A Landau-level droplet of five spin-polarized fermions at L = 34 with Coulomb repulsion: bounds from smaller clusters

Five spin-polarized fermions in the plane are restricted to one Landau level, with orbitals of angular momentum 0, 1, 2, … and total angular momentum L = 34, which leaves 333 states. A pair of relative angular momentum m (odd) has the energy V_m = (2m − 1)!!/(2m)!!, which is 1/r in the lowest level, scaled. Bound the least interaction energy E.

Bounds are rounded outwards (lower ones down, upper ones up), the certificate's constant down, and the first term of each S(x) up. Gaps come from the printed numbers.

The energy is Σ V_m n_m, where n_m ≥ 0 is the mean number of pairs with that m, so conditions on the n_m bound it from below. The m of the 10 pairs sum to 5/2 times the part of L that isn't in the centre of mass, so Σ m n_m ≤ 5·34/2 = 85, a mean m ≤ 17/2. The optimum, on the convex hull of V_m, is n₇ = 2.5 and n₉ = 7.5, with V₇ = 429/2048 and V₉ ≈ 0.1855, so E ≥ 2.5·(429/2048) + 7.5·0.1855 → 1.914.

The guiding-centre structure factor at wave number √x is a mean square. Averaged over directions, that says S(x) = 2.5 exp(x/2) + Σ n_m L_m(x) ≥ 0, with Laguerre's L_m. With the first term rounded up, that optimum has S(0.4) ≈ 3.06 + 2.5·(−0.458) + 7.5·(−0.492) ≈ −1.8. Imposing it at 19 points up to x = 5 gives 2.076, at n₅ ≈ 5.07, n₇ ≈ 1.79 and n₁₅ ≈ 3.14 (rounded afterwards). The rounded certificate is V_m ≥ 0.32928 − 0.0109 m + 0.0952 L_m(0.4) for m = 1, 3, …, 33, so E ≥ 10·0.32928 − 0.0109·85 − 0.0952·3.06 ≥ 2.074. The unrounded certificate, which isn't printed, proves the stronger 2.076.

Clusters give another bound. Let e_k(M) be the least energy of k particles with angular momentum M. Any k of the five have the same energy per pair as the whole, and a mean internal M ≤ 34(k − 1)/4, so the lower convex hull of e_k over all M ≤ 34 bounds that energy. Only M near the mean are listed, but the hull also takes in the others, bounded by diagonalization or by the hull for k − 1.
k = 3, mean M ≤ 17: for M = 12 to 22, e₃ ≥ 0.6986, 0.6986, 0.6823, 0.6234, 0.6234, 0.6117, 0.5682, 0.5682, 0.5597, 0.5255, 0.5255. The hull rests on M = 15 and 18, so E ≥ (10/3)·[(1/3)·0.6234 + (2/3)·0.5682] ≥ 1.955.
k = 4, mean M ≤ 51/2: for M = 21 to 30, e₄ ≥ 1.4038, 1.3289, 1.3289, 1.305, 1.2838, 1.219, 1.219, 1.2018, 1.1857, 1.1322. The hull rests on M = 22 and 26, so E ≥ (10/6)·[(1/8)·1.3289 + (7/8)·1.219] ≥ 2.054.

From above, the best single configuration, in the orbitals 0, 7, 8, 9, 10, has n₁, n₃, …, n₁₅ ≈ 0.61, 2.06, 2.31, 1.03, 0.60, 0.59, 0.64, 0.91 and, from all its unrounded n_m, E ≤ 2.341. Diagonalization gives 0.01, 2.31, 1.77, 1.52, 1.12, 0.84, 0.68, 0.62 and E ≤ 2.171.
bound | largest matrix | E ≥ | gap/2.171 | time
pairs | 1 | 1.914 | 12% | –
pairs and S(x) | 1 | 2.076 | 4.4% | 5 ms
k = 3 | 40 | 1.955 | 9.9% | 20 ms
k = 4 | 249 | 2.054 | 5.4% | 0.1 s

For L = 31 to 36, the best of these methods, rerun at each L, put E in [2.172, 2.288], [2.133, 2.257], [2.103, 2.219], [2.076, 2.171], [2.048, 2.118], [2.021, 2.118].